Second-order bounds on the spatial extent of HSC

HSC lies in the yz plane, with z pointing from S to C and H on the +y side. It has S–H = 1.39 Å, S–C = 1.65 Å and ∠HSC = 104°. Ĥ is the Coulomb Hamiltonian of 9 electrons (14 more are frozen) in 8 orbitals: 7a′² 8a′² 2a″² 9a′² 10a′¹ of Hartree–Fock (ROHF) in cc-pVDZ, and the 3 virtual combinations closest to the STO-3G space. Its rounded integrals define a finite-basis problem, not the continuum one. Energies are in Eh, with totals counted from E(ROHF) = −435.847 Eh. The spin-averaged Fock levels are 7a′ −0.748 (43% on S), 8a′ −0.554 (65% on S), 2a″ −0.447 (84% on S), 9a′ −0.438 (70% on C), 10a′ −0.132 (93% on C), 3a″ 0.179 (84% on C), 11a′ 0.365 (50% on S) and 12a′ 0.498 (52% on C). Percentages are uncertified weights of orbitals on atoms and, below, of vectors in excitations i → a of the ROHF determinant (only the largest are listed).

ψ is the lowest of 1204 ²A′ states (in Cs), and A is the spatial extent, Σr² over the 9 active electrons, about the centre of nuclear charge (in a₀²). Operators are projected on these states. Enclose ⟨A⟩ in ψ with a width quadratic in the error of the trial states φ: configuration interaction truncated by excitation rank. A sharp floor under the second level may be used. Bounds are rounded outwards. Widths are taken from the printed bounds; other table entries, intermediate steps and diagnostics use unrounded values.

As exceptions, shares of the width and ratios quoted in the text come from the printed numbers. The bound s on the sine of φ's angle to ψ is rounded up.

The one-electron matrix of A has the rounded eigenvalues 4.01, 4.08, 5.26, 5.63, 8.13, 8.81, 10.49, 12.77. Filling the unrounded ones from either end with 5 up spins and 4 down spins gives A₋ = 46 ≤ A ≤ A₊ = 86.1. The second ²A′ level (88% 9a′ → 10a′), rounded down, is β = 0.072. A verified Cholesky factorization of Ĥ − β plus a rank-one term proves that only ψ lies below it (this step needs the whole matrix, and is not timed below). Let E and a be the means in φ, r = (Ĥ − E)φ, σ = ‖r‖ and f = (A − a)φ. By Temple and Eckart, the sine of φ's angle to ψ is at most s = σ/√(σ² + (β − E)²).

For x ⊥ φ, subtracting [Ĥ, |x⟩⟨φ| − |φ⟩⟨x|] from A leaves ⟨A⟩ unchanged since ψ is an eigenstate (the hypervirial theorem). In φ, the mean becomes a′ = a − 2⟨r, x⟩ and the spread ρ = ‖f − Kx‖, where K is Ĥ − E projected off φ. Splitting ψ along and across φ then puts ⟨A⟩ between a′ ∓ 2sρ + s²(A∓ − a′ ∓ 2σ‖x‖), and solving Kx ≈ f removes the term linear in s.

CISDTQ5 has E = −0.0608 and σ = 0.004229, so s = 0.004229/√(0.004229² + 0.1328²) ≈ 0.0319. It has a = 68.8500, ‖f‖ = 5.500 and ⟨r, f⟩ = −2.26×10⁻⁵. On f, K has mean 0.72768 and root mean square 0.73869, so the best multiple is x = (0.72768/0.73869²) f = 1.33 f, with ρ = 5.500×√(1 − (0.72768/0.73869)²) ≈ 0.946. With x minimizing ρ among m vectors f, Kf, …:
m | ms | ρ | ‖x‖ | a′ | 2sρ | lower | upper
0 | – | 5.50 | 0 | 68.8500 | 0.350 | 68.47 | 69.22
1 | 6 | 0.946 | 7.33 | 68.8501 | 0.0602 | 68.76 | 68.93
2 | 14 | 0.467 | 7.73 | 68.8499 | 0.0298 | 68.79 | 68.90
4 | 25 | 0.212 | 7.96 | 68.8501 | 0.0135 | 68.813 | 68.882
8 | 38 | 0.0335 | 8.08 | 68.8500 | 0.00214 | 68.824 | 68.870
16 | 55 | 0.00181 | 8.09 | 68.8500 | 0.000115 | 68.826 | 68.868
32 | 82 | 1.69×10⁻⁶ | 8.09 | 68.8500 | 1.08×10⁻⁷ | 68.826 | 68.868

At m = 8 the bounds are 68.8500 − 0.00214 − 0.00101×(22.85 + 0.068) and 68.8500 + 0.00214 + 0.00101×(17.25 + 0.068). The two terms in ρ are then 9.3% of the width, against 93% at m = 0. The last x is 26% 8a′ → 11a′, 24% 9a′ → 12a′ and 11% 2a″ → 3a″, and its largest contributions to a′ − a are 3.2×10⁻⁵ (8a′² 2a″² 9a′² → 3a″² 11a′² 12a′²), −3.2×10⁻⁵ (7a′² 8a′² 9a′² → 3a″² 11a′² 12a′²) and 1.6×10⁻⁵ (7a′ 8a′ 2a″² 9a′² → 3a″² 11a′² 12a′²).

Diagonalization gives 68.85003, from which these errors are counted. Each row uses the first m within 15% of its best width (before clipping to A's range), and the last column divides its width by 0.0988, the distance from ROHF's 68.9488 to the uncertified true 68.8500 (A₋ or A₊ marks a bound no better than that):
φ | dimension | σ | s | error of a | of the last a′ | width at m = 0 | m used | lower | upper | relative width
ROHF | 1 | 0.265 | 0.965 | 0.099 | 0.19 | 40 | 1 | A₋ | A₊ | 410
CIS | 20 | 0.262 | 0.962 | 0.11 | 0.19 | 40 | 1 | A₋ | A₊ | 410
CISD | 148 | 0.0875 | 0.562 | 0.034 | 0.0050 | 26 | 2 | 60 | 76 | 160
CISDT | 504 | 0.0570 | 0.399 | 0.0061 | 0.0031 | 16 | 4 | 64.8 | 72.0 | 73
CISDTQ | 936 | 0.0136 | 0.102 | 0.0014 | 3.1×10⁻⁵ | 2.8 | 8 | 68.60 | 69.05 | 4.6
CISDTQ5 | 1154 | 0.00423 | 0.0319 | 2.6×10⁻⁶ | 1.0×10⁻⁵ | 0.75 | 8 | 68.824 | 68.870 | 0.47
CISDTQ56 | 1201 | 0.000291 | 0.00219 | 8.6×10⁻⁷ | <10⁻⁸ | 0.050 | 16 | 68.84991 | 68.85013 | 0.0022

From CIS to CISDTQ56, s falls 440-fold, the plain width 800-fold and the corrected one 180000-fold. The ROHF value, 68.948817, is first excluded by CISDTQ5, and CISDTQ56 proves that correlation in this space lowers ⟨A⟩ by 0.09868 to 0.09891 a₀². Of the uncertified shift, −0.0988, changes of occupation (chiefly 8a′ −0.026, 2a″ −0.035, 9a′ −0.033, 3a″ +0.059 and 11a′ +0.035) supply −0.0619. The other −0.0369 is off-diagonal, A_pq times the density matrix, with its largest terms from 2a″–3a″ (2×1.13×0.0918 ≈ 0.21), 9a′–12a′ (2×2.11×(−0.0335) ≈ −0.14) and 7a′–11a′ (2×1.86×(−0.0139) ≈ −0.052).

Changing S–C from 1.65 Å, with new orbitals, CISDTQ56 gives:
S–C | ROHF | range | s | m | ρ | a′ | lower | upper
1.40 Å | 62.261 | [41.3, 75.3] | 0.0027 | 16 | 0.0026 | 62.16374 | 62.16358 | 62.16385
1.90 Å | 76.019 | [51.5, 98.4] | 0.0015 | 16 | 0.0023 | 75.89455 | 75.89448 | 75.89461
2.20 Å | 85.602 | [58, 115.8] | 0.00085 | 32 | 1.2×10⁻⁵ | 85.529732 | 85.529711 | 85.529754
2.60 Å | 101.013 | [67, 143.9] | 0.00055 | 32 | 0.00012 | 101.382360 | 101.382349 | 101.382373

So ⟨A⟩ rises at each step from 1.40 Å to 2.60 Å.